A sum of squares for eight Majorana fermions with six couplings

The γᵢ are Hermitian, with γᵢγⱼ + γⱼγᵢ = 2δᵢⱼ, and act on 16 states, of both fermion parities. A string is a Hermitian product such as iγ₁γ₂, and squares to 1. Enclose the lowest eigenvalue E₀ of
  (a) H = −3γ₁γ₂γ₃γ₄ + γ₁γ₄γ₆γ₇ − 2γ₁γ₅γ₇γ₈ − 2γ₂γ₃γ₅γ₆ + 2γ₂γ₄γ₆γ₈ + 2γ₄γ₅γ₇γ₈
  (b) H = −2γ₁γ₂γ₃γ₄ − γ₁γ₄γ₆γ₇ + 2γ₁γ₅γ₇γ₈ − γ₂γ₃γ₅γ₆ − 2γ₂γ₄γ₆γ₈ + γ₄γ₅γ₇γ₈

Bounds are rounded outwards (lower ones down, upper ones up). Unless stated otherwise, percentages come from the rounded numbers as printed.

(a) Giving each term its own lowest eigenvalue, E₀ ≥ −12. The aim is to write the energy as a constant plus squares A†A, whose means cannot be negative. Take
  A₁ = 6 + 12γ₄γ₅γ₇γ₈ + 4γ₁γ₄ + 2γ₁γ₄γ₅γ₆ + 9γ₁γ₂γ₃γ₅γ₇γ₈ − 2γ₂γ₃γ₄γ₆γ₇γ₈
    A₁†A₁ = 285 + 144γ₄γ₅γ₇γ₈ − 12γ₁γ₄γ₅γ₆ − 96γ₁γ₅γ₇γ₈ − 48γ₁γ₆γ₇γ₈ − 216γ₁γ₂γ₃γ₄ − 48γ₂γ₃γ₅γ₆
  A₂ = 3γ₁γ₄γ₆γ₇ + γ₄γ₅γ₆γ₈ + 3γ₁γ₂γ₇γ₈
    A₂² = 19 − 6γ₁γ₅γ₇γ₈ + 18γ₂γ₄γ₆γ₈
  A₃ = 6γ₄γ₅γ₇γ₈ − 2γ₁γ₄γ₅γ₆ + 3γ₁γ₅γ₆γ₈ − 4γ₂γ₃γ₄γ₆γ₇γ₈
    A₃†A₃ = 65 + 24γ₁γ₆γ₇γ₈ + 36γ₁γ₄γ₆γ₇ − 48γ₂γ₃γ₅γ₆
Let W = A₁†A₁ + 8A₂² + 2A₃†A₃, and compare it with the energy term by term:
operator | coefficient in W | in 72H
γ₁γ₂γ₃γ₄ | −216 | −216
γ₁γ₄γ₆γ₇ | 2·36 = 72 | 72
γ₁γ₅γ₇γ₈ | −96 + 8·(−6) = −144 | −144
γ₂γ₃γ₅γ₆ | −48 + 2·(−48) = −144 | −144
γ₂γ₄γ₆γ₈ | 8·18 = 144 | 144
γ₄γ₅γ₇γ₈ | 144 | 144
γ₁γ₄γ₅γ₆ | −12 | 0
γ₁γ₆γ₇γ₈ | −48 + 2·24 = 0 | 0
1 | 285 + 8·19 + 2·65 = 567 | 0
So 72H = W − 567 + 12γ₁γ₄γ₅γ₆. As ⟨W⟩ ≥ 0 and no string's mean exceeds 1 in size, E₀ ≥ (−567 − 12)/72 = −193/24 ≥ −8.0417.

For an upper bound, start from the uniform mixture with γ₁γ₂γ₃γ₄ = γ₂γ₃γ₅γ₆ = 1, γ₂γ₄γ₆γ₈ = −1. With c = cos θ and s = sin θ, U = exp(iθG/2) has U†PU = cP + i·sPG if P anticommutes with G. Apply U in turn for
  G = iγ₂γ₃γ₄γ₆γ₇γ₈, c₁ = 12/13, s₁ = 5/13
  G = iγ₁γ₂γ₄γ₅γ₆γ₇, c₂ = 24/25, s₂ = 7/25
  G = iγ₁γ₂γ₃γ₄γ₅γ₇, c₃ = 24/25, s₃ = −7/25
Only products of the fixed strings have nonzero means in the starting state, so ⟨γ₁γ₂γ₃γ₄⟩ = c₁c₂ = 288/325, ⟨γ₁γ₄γ₆γ₇⟩ = c₁c₂s₃ = −2016/8125, ⟨γ₁γ₅γ₇γ₈⟩ = s₂c₃ = 168/625, ⟨γ₂γ₃γ₅γ₆⟩ = c₁c₂c₃ = 6912/8125, ⟨γ₂γ₄γ₆γ₈⟩ = −c₂ = −24/25, ⟨γ₄γ₅γ₇γ₈⟩ = −s₁c₂c₃ = −576/1625. This gives ⟨H⟩ = −3·(288/325) − 2016/8125 − 2·(168/625) − 2·(6912/8125) + 2·(−24/25) + 2·(−576/1625) ≤ −7.7745.

Hence −8.0417 ≤ E₀ ≤ −7.7745, a gap of 3.4% of the trial energy's depth below the spectrum's mean (at 0). Numerically (uncertified) E₀ ≈ −7.9363, so the upper bound has 61% of the slack. Of the unrounded lower bound's slack in the ground state, in shares rounded to add up, the squares in turn hold 13%, 6%, 56%, and the leftover terms 25%.

(b) Term by term, E₀ ≥ −9. Take
  A₁ = 1 + 2γ₁γ₅γ₇γ₈ − 2γ₁γ₂γ₄γ₅γ₆γ₇
    A₁†A₁ = 9 + 4γ₁γ₅γ₇γ₈ − 8γ₂γ₄γ₆γ₈
  A₂ = 4γ₁γ₄γ₆γ₇ − 4γ₂γ₃γ₅γ₆ + γ₁γ₅γ₆γ₈ − γ₄γ₅γ₆γ₈ + 6γ₁γ₂γ₃γ₄γ₅γ₇
    A₂†A₂ = 70 + 8γ₄γ₅γ₇γ₈ + 8γ₁γ₅γ₇γ₈ − 48γ₂γ₃γ₅γ₆ + 8γ₁γ₂γ₃γ₈ − 8γ₂γ₃γ₄γ₈ − 48γ₁γ₄γ₆γ₇
  A₃ = 6γ₁ + 6γ₄ + γ₈ + 5γ₁γ₂γ₃ − 5γ₂γ₃γ₄ − γ₁γ₅γ₇ − γ₄γ₅γ₇ + 4γ₅γ₇γ₈
    A₃†A₃ = 141 − 120γ₁γ₂γ₃γ₄ + 50γ₁γ₅γ₇γ₈ + 50γ₄γ₅γ₇γ₈ − 10γ₁γ₂γ₃γ₈ + 10γ₂γ₃γ₄γ₈
Let W = 60A₁†A₁ + 5A₂†A₂ + 4A₃†A₃:
operator | in W | in 240H
γ₁γ₂γ₃γ₄ | 4·(−120) = −480 | −480
γ₁γ₄γ₆γ₇ | 5·(−48) = −240 | −240
γ₁γ₅γ₇γ₈ | 60·4 + 5·8 + 4·50 = 480 | 480
γ₂γ₃γ₅γ₆ | 5·(−48) = −240 | −240
γ₂γ₄γ₆γ₈ | 60·(−8) = −480 | −480
γ₄γ₅γ₇γ₈ | 5·8 + 4·50 = 240 | 240
γ₁γ₂γ₃γ₈ | 5·8 + 4·(−10) = 0 | 0
γ₂γ₃γ₄γ₈ | 5·(−8) + 4·10 = 0 | 0
1 | 60·9 + 5·70 + 4·141 = 1454 | 0
So 240H = W − 1454. As ⟨W⟩ ≥ 0, E₀ ≥ −727/120 ≥ −6.0584.

For an upper bound, start from the uniform mixture with γ₁γ₂γ₃γ₄ = γ₂γ₃γ₅γ₆ = γ₂γ₄γ₆γ₈ = 1. Apply U in turn for
  G = iγ₁γ₂γ₃γ₄γ₅γ₇, c₁ = 21/29, s₁ = 20/29
  G = iγ₁γ₂γ₄γ₅γ₆γ₇, c₂ = 12/13, s₂ = 5/13
  G = iγ₁γ₂γ₃γ₅γ₇γ₈, c₃ = 12/13, s₃ = −5/13
Then ⟨γ₁γ₂γ₃γ₄⟩ = c₂c₃ = 144/169, ⟨γ₁γ₄γ₆γ₇⟩ = s₁ = 20/29, ⟨γ₁γ₅γ₇γ₈⟩ = −s₂ = −5/13, ⟨γ₂γ₃γ₅γ₆⟩ = c₁c₂c₃ = 3024/4901, ⟨γ₂γ₄γ₆γ₈⟩ = c₂ = 12/13, ⟨γ₄γ₅γ₇γ₈⟩ = c₂s₃ = −60/169. This gives ⟨H⟩ = −2·(144/169) − 20/29 + 2·(−5/13) − 3024/4901 − 2·(12/13) − 60/169 ≤ −5.9812.

Hence −6.0584 ≤ E₀ ≤ −5.9812, a gap of 1.3% of the trial energy's depth below the spectrum's mean (at 0). Numerically E₀ ≈ −6.0083, so the lower bound has 65% of the slack. The squares hold 43%, 20%, 37%.